Ground state of a quantum graph with one independent loop and five Dirichlet ends

The wires are AB, BC, CD, DE, DF, DG, EG, GH, HI, HJ, JK, JL, KM, MN, BO, CO, EO, KO, MO of length 1. On each, the Hamiltonian is −d²/dx². At an end marked O, ψ = 0. At the vertices A to N, ψ is continuous and its outgoing slopes add up to zero. Bound the lowest level λ₁.

Bounds are rounded outwards (lower ones down, upper ones up), and the tabulated energies are rounded up. Gaps come from the printed bounds.

The total length is 19, and cutting AB, DF, HI, JL or MN would isolate a part from O, so rearrangement onto an interval with one free end gives λ₁ ≥ π²/1444 ≥ 0.00683.

The torsion function w solves −w″ = 1. Its vertex values, named after the vertices, obey Σ(own − neighbour's)/ℓ = Σℓ/2, summed over a vertex's wires, of lengths ℓ:

2A − 2B = 1
−2A + 6B − 2C = 3
−2B + 6C − 2D = 3
−C + 4D − E − F − G = 2
−2D + 6E − 2G = 3
−2D + 2F = 1
−2D − 2E + 6G − 2H = 3
−2G + 6H − 2I − 2J = 3
−2H + 2I = 1
−2H + 6J − 2K − 2L = 3
−2J + 6K − 2M = 3
−2J + 2L = 1
−2K + 6M − 2N = 3
−2M + 2N = 1

So (A, B, C, D, E, F, G, H, I, J, K, L, M, N) = (74, 62, 76, 130, 105, 142, 149, 176, 188, 155, 86, 167, 67, 79)/24.

wire | ℓ | w, with x from the first end | maximum | ∫w | ∫w²
AB | 1 | 37/12 − x²/2 | 37/12 at A | 35/12 | 8.529
BC | 1 | 31/12 + 13x/12 − x²/2 | 19/6 at C | 71/24 | 8.781
CD | 1 | 19/6 + 11x/4 − x²/2 | 65/12 at D | 35/8 | 19.564
DE | 1 | 65/12 − 13x/24 − x²/2 | 65/12 at D | 239/48 | 24.884
DF | 1 | 65/12 + x − x²/2 | 71/12 at F | 23/4 | 33.085
DG | 1 | 65/12 + 31x/24 − x²/2 | 149/24 at G | 283/48 | 34.814
EG | 1 | 35/8 + 7x/3 − x²/2 | 149/24 at G | 43/8 | 29.172
GH | 1 | 149/24 + 13x/8 − x²/2 | 22/3 at H | 329/48 | 47.086
HI | 1 | 22/3 + x − x²/2 | 47/6 at I | 23/3 | 58.800
HJ | 1 | 22/3 − 3x/8 − x²/2 | 22/3 at H | 335/48 | 48.774
JK | 1 | 155/24 − 19x/8 − x²/2 | 155/24 at J | 245/48 | 26.743
JL | 1 | 155/24 + x − x²/2 | 167/24 at L | 163/24 | 46.149
KM | 1 | 43/12 − 7x/24 − x²/2 | 43/12 at K | 157/48 | 10.752
MN | 1 | 67/24 + x − x²/2 | 79/24 at N | 25/8 | 9.788
BO | 1 | 31/12 − 25x/12 − x²/2 | 31/12 at B | 11/8 | 2.448
CO | 1 | 19/6 − 8x/3 − x²/2 | 19/6 at C | 5/3 | 3.615
EO | 1 | 35/8 − 31x/8 − x²/2 | 35/8 at E | 109/48 | 6.753
KO | 1 | 43/12 − 37x/12 − x²/2 | 43/12 at K | 15/8 | 4.587
MO | 1 | 67/24 − 55x/24 − x²/2 | 67/24 at M | 71/48 | 2.839

For a positive function, the least value of −w″/w is a lower bound (Barta), so λ₁ ≥ 1/max w ≥ 0.1276. As a trial state, w gives λ₁ ≤ ∫w/∫w² ≈ 80.71/427.2, at most 0.1890.

Grounding one more vertex (ψ = 0 there) gives a lowest level of at most λ₂. The new torsion function peaks at 7.693 for A, 128/17 for B, 97/14 for C, 5.266 for D, 11/2 for E, 309/47 for F, 91/22 for G, 29/8 for H, 4.589 for I, 4.543 for J, 5.984 for K, 5.365 for L, 7.191 for M and 7.537 for N. With H grounded it has A = 21/8, B = 17/8, C = 9/4, D = 25/8, E = 37/16, F = 29/8, G = 37/16, I = 1/2, J = 15/8, K = 7/4, L = 19/8, M = 15/8, N = 19/8 and peaks at F, so Barta gives λ₂ ≥ 0.275.

With more digits, the energy of w is 80.708/427.16 ≈ 0.18894, and its variance is 19/427.16 − 0.18894² ≈ 0.00878. Temple's bound is 0.18894 − 0.00878/(0.275 − 0.18894), so λ₁ ≥ 0.0869, no better than Barta's 0.1276. Each further step solves −v″ = w and replaces w by v. The table gives its energy and variance, and Temple's bound both with λ₂ ≥ 0.275 and with λ₂ ≥ 0.441, which an exact count of levels proves.

step | upper | variance | lower, with 0.275 | with 0.441 | smaller gap/upper | time so far
1 | 0.1890 | 0.00878 | 0.0869 | 0.1541 | 18% | <1 ms
2 | 0.18016 | 0.00032 | 0.1767 | 0.1789 | 0.70% | 3 ms
3 | 0.179527 | 2.522×10⁻⁵ | 0.179262 | 0.179430 | 0.054% | 7 ms
4 | 0.1794716 | 2.39×10⁻⁶ | 0.1794465 | 0.1794624 | 0.0051% | 9 ms